Sums of squares for the frustrated Ising chain in a tilted field

Each site n ∈ ℤ has a spin ½, with Pauli matrices Xₙ, Yₙ, Zₙ, and

H = Σₙ [XₙXₙ₊₁ + 0.75 XₙXₙ₊₂ − 1.5 Zₙ − 0.5 Xₙ].

Bound the ground-state energy per site, e, by writing H as a constant plus squares.

Bounds are rounded outwards (lower ones down, upper ones up), but values after ≈ are rounded to the nearest. Gaps come from the printed numbers, unless stated otherwise.

Term by term, e ≥ −3.75. Anticommuting terms do better: (X₁X₂ − 1.5Z₁)² = 3.25, which leaves −0.5X₁ and 0.75X₁X₃, so e ≥ −√3.25 − 0.5 − 0.75 ≥ −3.053.

A square A†A has a nonnegative mean, and a Pauli string's lies in [−1, 1]. Write ≃ for equality once summed over translates.
A = 2 − 12X₁ − 10iY₁ − 5X₂ − 5X₃ has A†A = 298 − 48X₁ − 240Z₁ − 20X₂ − 20X₃ + 120X₁X₂ + 50X₂X₃ + 120X₁X₃ ≃ 298 − 88X₁ − 240Z₁ + 170X₁X₂ + 120X₁X₃.
The summand of H is then ≃ (1/170) A†A − 149/85 + (3/170) X₁ − (3/34) Z₁ + (3/68) X₁X₃, so e ≥ −149/85 − 3/170 − 3/34 − 3/68 = −647/340 ≈ −1.9029.

A better choice:
B = 4X₁ + 5iY₁ − 6X₂ − 6iY₂ − 3X₄ has B†B = 122 − 40Z₁ − 72Z₂ − 48X₁X₂ − 60Y₁Y₂ + 36X₂X₄ − 24X₁X₄ ≃ 122 − 112Z₁ − 48X₁X₂ − 60Y₁Y₂ + 36X₁X₃ − 24X₁X₄.
C = 3 − 5X₁ − 12X₂ − 8iY₂ − 12X₃ − 8iY₃ − 5X₄ has C†C = 475 − 30X₁ − 72X₂ − 192Z₂ − 72X₃ − 192Z₃ − 30X₄ + 120X₁X₂ + 288X₂X₃ + 128Y₂Y₃ + 120X₃X₄ + 120X₁X₃ + 120X₂X₄ + 50X₁X₄ ≃ 475 − 204X₁ − 384Z₁ + 528X₁X₂ + 128Y₁Y₂ + 240X₁X₃ + 50X₁X₄.
The summand of H is then ≃ 0.005 B†B + 0.00235 C†C − 1.72625 − 0.0206 X₁ − 0.0376 Z₁ − 0.0008 X₁X₂ − 0.0008 Y₁Y₂ + 0.006 X₁X₃ + 0.0025 X₁X₄, so e ≥ −1.79455, after subtracting the sizes of the leftover strings.

A better choice:
D = 1 − 2X₁ − 3X₂ − 2iY₂ − 5X₃ − 4iY₃ − X₄ + iY₄ has D†D = 61 − 4X₁ − 6X₂ − 12Z₂ − 10X₃ − 40Z₃ − 2X₄ + 2Z₄ + 12X₁X₂ + 30X₂X₃ + 16Y₂Y₃ + 10X₃X₄ − 8Y₃Y₄ + 20X₁X₃ + 6X₂X₄ − 4Y₂Y₄ + 4X₁X₄ ≃ 61 − 22X₁ − 50Z₁ + 52X₁X₂ + 8Y₁Y₂ + 26X₁X₃ − 4Y₁Y₃ + 4X₁X₄.
E = 1 + 2X₁ − 7X₂ − 5iY₂ + 3iY₃ − 10X₄ − 8iY₄ has E†E = 252 + 4X₁ − 14X₂ − 70Z₂ − 20X₄ − 160Z₄ − 28X₁X₂ − 30Y₂Y₃ − 48Y₃Y₄ + 140X₂X₄ + 80Y₂Y₄ − 40X₁X₄ ≃ 252 − 30X₁ − 230Z₁ − 28X₁X₂ − 78Y₁Y₂ + 140X₁X₃ + 80Y₁Y₃ − 40X₁X₄.
F = 2X₁ + 2iY₁ − iY₂ − X₄ has F†F = 10 − 8Z₁ − 4Y₁Y₂ − 4X₁X₄.
G = 2X₁ + 2iY₁ − 2X₂ − 2iY₂ − X₄ has G†G = 17 − 8Z₁ − 8Z₂ − 8X₁X₂ − 8Y₁Y₂ + 4X₂X₄ − 4X₁X₄ ≃ 17 − 16Z₁ − 8X₁X₂ − 8Y₁Y₂ + 4X₁X₃ − 4X₁X₄.
The summand of H is then ≃ 0.0214 D†D + 0.00107 E†E + 0.0001 F†F + 0.0106 G†G − 1.75624 + 0.0029 X₁ − 0.0135 Z₁ + 0.00196 X₁X₂ − 0.00254 Y₁Y₂ + 0.0014 X₁X₃, so e ≥ −1.77854, after subtracting the sizes of the leftover strings.

Matrix-product states of bond dimension χ give e ≤ −1.671 (χ = 2), −1.7050 (χ = 4) and −1.7051 (χ = 8 to 32). From its unrounded means, the best has ⟨D†D⟩ = 1.93, ⟨E†E⟩ = 12.8, ⟨F†F⟩ = 1.3 and ⟨G†G⟩ = 0.854. With their weights these contribute 0.0413 + 0.0137 + 0.0001 + 0.0091 = 0.0642 to its excess of about 0.0734 over −1.77854, and the leftover strings the rest. The best product state found has −1.5432, which puts the correlation energy at about 0.1619. Gaps to −1.7051 below are fractions of that.

A semidefinite program finds the best squares built from all strings, of limited length, in a window of sites, with leftover terms of H bounded by their size:

most factors | most sites spanned | window | strings | e ≥ | gap | time
1 | 1 | 4 | 13 | −1.760 | 34% | 0.02 s
1 | 1 | 12 | 37 | −1.721 | 9.8% | 0.03 s
2 | 2 | 4 | 40 | −1.748 | 26% | 0.05 s
2 | 2 | 10 | 112 | −1.7116 | 4.0% | 0.5 s
2 | 3 | 6 | 100 | −1.7142 | 5.6% | 0.3 s
3 | 3 | 4 | 112 | −1.742 | 23% | 0.2 s
3 | 3 | 6 | 208 | −1.7137 | 5.3% | 3 s
2 | 3 | 10 | 184 | −1.7074 | 1.4% | 3 s

So −1.7074 ≤ e ≤ −1.7051. The lower bound comes from the row (2, 3, 10), by a separate certificate that is not printed. The row (2, 2, 10) falls from −1.7116 to −1.746 when the squares may not use Yₙ anywhere, −1.743 without Xₙ, −1.7131 without ZₙYₙ₊₁, −1.7131 without YₙZₙ₊₁ and −1.7129 without the identity. Dropping ZₙXₙ₊₁, XₙZₙ₊₁ or Zₙ alone widens its unrounded gap by under 3%. Other strings, which it uses no more than these, were not tested.

uncertified mean | best row's optimum | trial state
XₙXₙ₊₁ | −0.170 | −0.170
XₙXₙ₊₂ | −0.190 | −0.176
Zₙ | 0.901 | 0.906
Xₙ | 0.087 | 0.087
YₙYₙ₊₁ | 0.221 | 0.223
YₙYₙ₊₂ | 0.180 | 0.179
XₙXₙ₊₃ | 0.147 | 0.129